Diamagnetism and the Landau bound combined

(a) A particle in the plane has H = Π² + V, where Π = p − A and ħ = 2m = 1. The field curl A is B = 8r², and V = 2r. Enclose its lowest energy E₀ over all angular momenta.
(b) As in (a), with V = 3r.

Bounds are rounded outwards (lower ones down, upper ones up). Gaps and percentages come from the rounded numbers as printed.

(a) As [Π₁, Π₂] = iB, Π² − B is a square. By the diamagnetic inequality also Π² ≥ div W − W² for any radial field W, with div W = W′ + W/r. Mixing them in shares θ and 1 − θ gives H ≥ U = V + θB + (1 − θ)(div W − W²).

θ = 1 has U = 8r² + 2r, and so E₀ ≥ 0.

θ = 0 with W = 1 has
  U = 2r + (1/r − 1) = 2r − 1 + 1/r
  r(U − 9/5) = 2r² − 14r/5 + 1 = 2(r − 7/10)² + 1/50 ≥ 0
so E₀ ≥ 9/5 = 1.8.

θ = 1/2 with W = 8r/3 + 1/3 has
  U = 2r + (1/2)·8r² + (1/2)(−64r²/9 − 16r/9 + 47/9 + 1/(3r)) = 4r²/9 + 10r/9 + 47/18 + 1/(6r)
  r(U − 7/2) = 4r³/9 + 10r²/9 − 8r/9 + 1/6 = (r − 1/3)²(4r/9 + 38/27) + 5/486 ≥ 0
so E₀ ≥ 7/2 = 3.5.

Upper bound. Take A azimuthal, of size 2r³. Radial states see the potential 4r⁶ + 2r. The state ψ = e^(−a²r²/2) has ⟨rⁿ⁺²⟩/⟨rⁿ⟩ = (n + 2)/(2a²) and ⟨r⟩ = √π/(2a), and kinetic energy a². So ⟨H⟩ = a² + 24/a⁶ + √π/a, which has a minimum near a = 1.75, and a = 5/3 gives E₀ ≤ 25/9 + 17496/15625 + 3√π/5 < 4.97.

So 3.50 ≤ E₀ ≤ 4.97, a gap of 40% of ⟨Π²⟩ (3.71). Numerically (uncertified) E₀ ≈ 4.778. On the same scale the lower bounds 0.00, 1.80 and 3.50 miss it by 129%, 80% and 34%, and the upper by 5.2%.

(b) θ = 1 has U = 8r² + 3r, and so E₀ ≥ 0.

θ = 0 with W = 1 has
  U = 3r + (1/r − 1) = 3r − 1 + 1/r
  r(U − 17/7) = 3r² − 24r/7 + 1 = 3(r − 4/7)² + 1/49 ≥ 0
so E₀ ≥ 17/7 > 2.42.

θ = 1/3 with W = 2r + 1/2 has
  U = 3r + (1/3)·8r² + (2/3)(−4r² − 2r + 15/4 + 1/(2r)) = 5r/3 + 5/2 + 1/(3r)
  r(U − 215/54) = 5r²/3 − 40r/27 + 1/3 = (5/3)(r − 4/9)² + 1/243 ≥ 0
so E₀ ≥ 215/54 > 3.98.

Upper bound. Take A azimuthal, of size 2r³. Radial states see the potential 4r⁶ + 3r. The state ψ = e^(−a²r²/2) has ⟨rⁿ⁺²⟩/⟨rⁿ⟩ = (n + 2)/(2a²) and ⟨r⟩ = √π/(2a), and kinetic energy a². So ⟨H⟩ = a² + 24/a⁶ + 3√π/(2a), which has a minimum near a = 1.77, and a = 7/4 gives E₀ ≤ 49/16 + 98304/117649 + 6√π/7 < 5.42.

So 3.98 ≤ E₀ ≤ 5.42, a gap of 39% of ⟨Π²⟩ (3.73). Numerically (uncertified) E₀ ≈ 5.306. On the same scale the lower bounds 0.00, 2.42 and 3.98 miss it by 142%, 77% and 36%, and the upper by 3.1%.